The order of the low levels of CHeH⁷⁺ (isosceles triangle with apex angle 90°, R = 0.8 bohr)

Two electrons move in the continuum around fixed nuclei: He and H are each a distance R from C, at an angle of 90°, where R = 0.8. In atomic units Ĥ = h₁ + h₂ + 1/r₁₂, with h = −∇²/2 − 2/r_He − 6/r_C − 1/r_H. Energies omit the nuclear repulsion, 6/0.8 + 12/0.8 + 2/1.131 ≈ 24.268. The point group is Cs, with He at (0.63, 0, 0), C at (−0.16, −0.11, 0) and H at (−0.28, 0.68, 0). Levels are numbered 1¹A′, 2¹A′, … in each sector. How much of their order can be proved?

Bounds are rounded outwards (lower ones down, upper ones up). Gaps come from the printed numbers.

The states of h below −3.2 are counted by the eigenvalues above 1 of its Birman–Schwinger kernel. Expanding that in 1518 Sturmians, with a bound on the rest, shows that eigenvalue number 15 is at most 0.927, so there are only 14: 10×a′ + 4×a″. Gaussian orbitals |i⟩ approximate those, and 10×a′ + 4×a″ more allow for correlation. Bounds on their residuals prove h ≥ Σ eᵢ|i⟩⟨i| − 3.2(1 − P), where P projects on all 28. These are the main ones used below, with their radius about the centre of charge, their mean inverse distance from each kind of centre (which shows where they sit) and their e:

orbital | √⟨r²⟩ | ⟨1/r_He⟩ | ⟨1/r_C⟩ | ⟨1/r_H⟩ | e
1a′ | 0.344 | 1.27 | 5.99 | 1.26 | −21.777
2a′ | 0.724 | 2.52 | 1.66 | 1.04 | −9.614
3a′ | 0.794 | 1.09 | 1.63 | 1.89 | −8.221
1a″ | 0.805 | 1.11 | 1.65 | 1.05 | −7.601
4a′ | 1.0 | 0.85 | 1.65 | 0.89 | −6.953
5a′ | 1.1 | 1.34 | 1.16 | 1.00 | −4.972

Without repulsion a configuration has its bare energy, the sum of its e. A state with an electron outside P is only known to lie above −21.777 − 3.2 = −24.977, a ceiling on every bound from these orbitals. Bazley's projection restores part of the repulsion: by Cauchy–Schwarz, 1/r₁₂ is at least the operator that is (Q r₁₂ Q)⁻¹ on a set Q of configurations and 0 elsewhere, so that replacement lowers every level. Here Q holds all 784 products, and the true Ĥ in the same space gives upper bounds (13 s). Each gap is relative to the level's distance below the one-electron ion at −21.774.

level | leading configuration (uncertified) | its bare energy | lower | upper | gap
1¹A′ | (1a′)² 99% | −21.777 − 21.777 = −43.554 | −40.241 | −39.955 | 1.6%
1³A′ | 1a′ 2a′ 99% | −21.777 − 9.614 = −31.391 | −30.060 | −30.040 | 0.24%
2¹A′ | 1a′ 2a′ 98% | −21.777 − 9.614 = −31.391 | −29.860 | −29.792 | 0.85%
2³A′ | 1a′ 3a′ 99% | −21.777 − 8.221 = −29.998 | −28.624 | −28.599 | 0.37%
3¹A′ | 1a′ 3a′ 97% | −21.777 − 8.221 = −29.998 | −28.470 | −28.406 | 0.97%
1³A″ | 1a′ 1a″ 98% | −21.777 − 7.601 = −29.378 | −27.983 | −27.960 | 0.37%
1¹A″ | 1a′ 1a″ 97% | −21.777 − 7.601 = −29.378 | −27.832 | −27.776 | 0.93%
3³A′ | 1a′ 4a′ 98% | −21.777 − 6.953 = −28.730 | −27.476 | −27.459 | 0.30%
4¹A′ | 1a′ 4a′ 96% | −21.777 − 6.953 = −28.730 | −27.303 | −27.246 | 1.0%
4³A′ | 1a′ 5a′ 98% | −21.777 − 4.972 = −26.749 | −25.731 | −25.684 | 1.2%
5¹A′ | 1a′ 5a′ 96% | −21.777 − 4.972 = −26.749 | −25.684 | −25.617 | 1.7%

The same calculation puts every other level at −25.475 or above, so exactly 6·1 + 5·3 = 21 states lie lower, counting each level's spin and spatial degeneracy. The proved order is 1¹A′ < 1³A′ < 2¹A′ < 2³A′ < 3¹A′ < 1³A″ < 1¹A″ < 3³A′ < 4¹A′ < {4³A′, 5¹A′}, with overlapping enclosures in braces.

Separate Temple–Lehmann bounds with correlated Gaussians narrow 1¹A′ to [−39.9668743, −39.9667816], 1³A′ to [−30.04411, −30.04261] and 1³A″ to [−27.96392, −27.96262].

Where one configuration makes up at least half of both a triplet and a singlet of the same symmetry, the best of these enclosures test Hund's rule. The means are those of the pure configuration in each spin:

configuration | levels | ⟨r₁₂⟩ | ⟨1/r₁₂⟩ | singlet − triplet | lower level
1a′ 2a′ | 1³A′, 2¹A′ | 0.841, 0.796 | 1.38, 1.67 | [0.18261, 0.25211] | triplet
1a′ 3a′ | 2³A′, 3¹A′ | 0.822, 0.772 | 1.44, 1.69 | [0.129, 0.218] | triplet
1a′ 1a″ | 1³A″, 1¹A″ | 0.814, 0.761 | 1.47, 1.72 | [0.13062, 0.18792] | triplet
1a′ 4a′ | 3³A′, 4¹A′ | 0.908, 0.878 | 1.31, 1.59 | [0.156, 0.230] | triplet
1a′ 5a′ | 4³A′, 5¹A′ | 1.12, 1.11 | 1.09, 1.18 | [0.000, 0.114] | undecided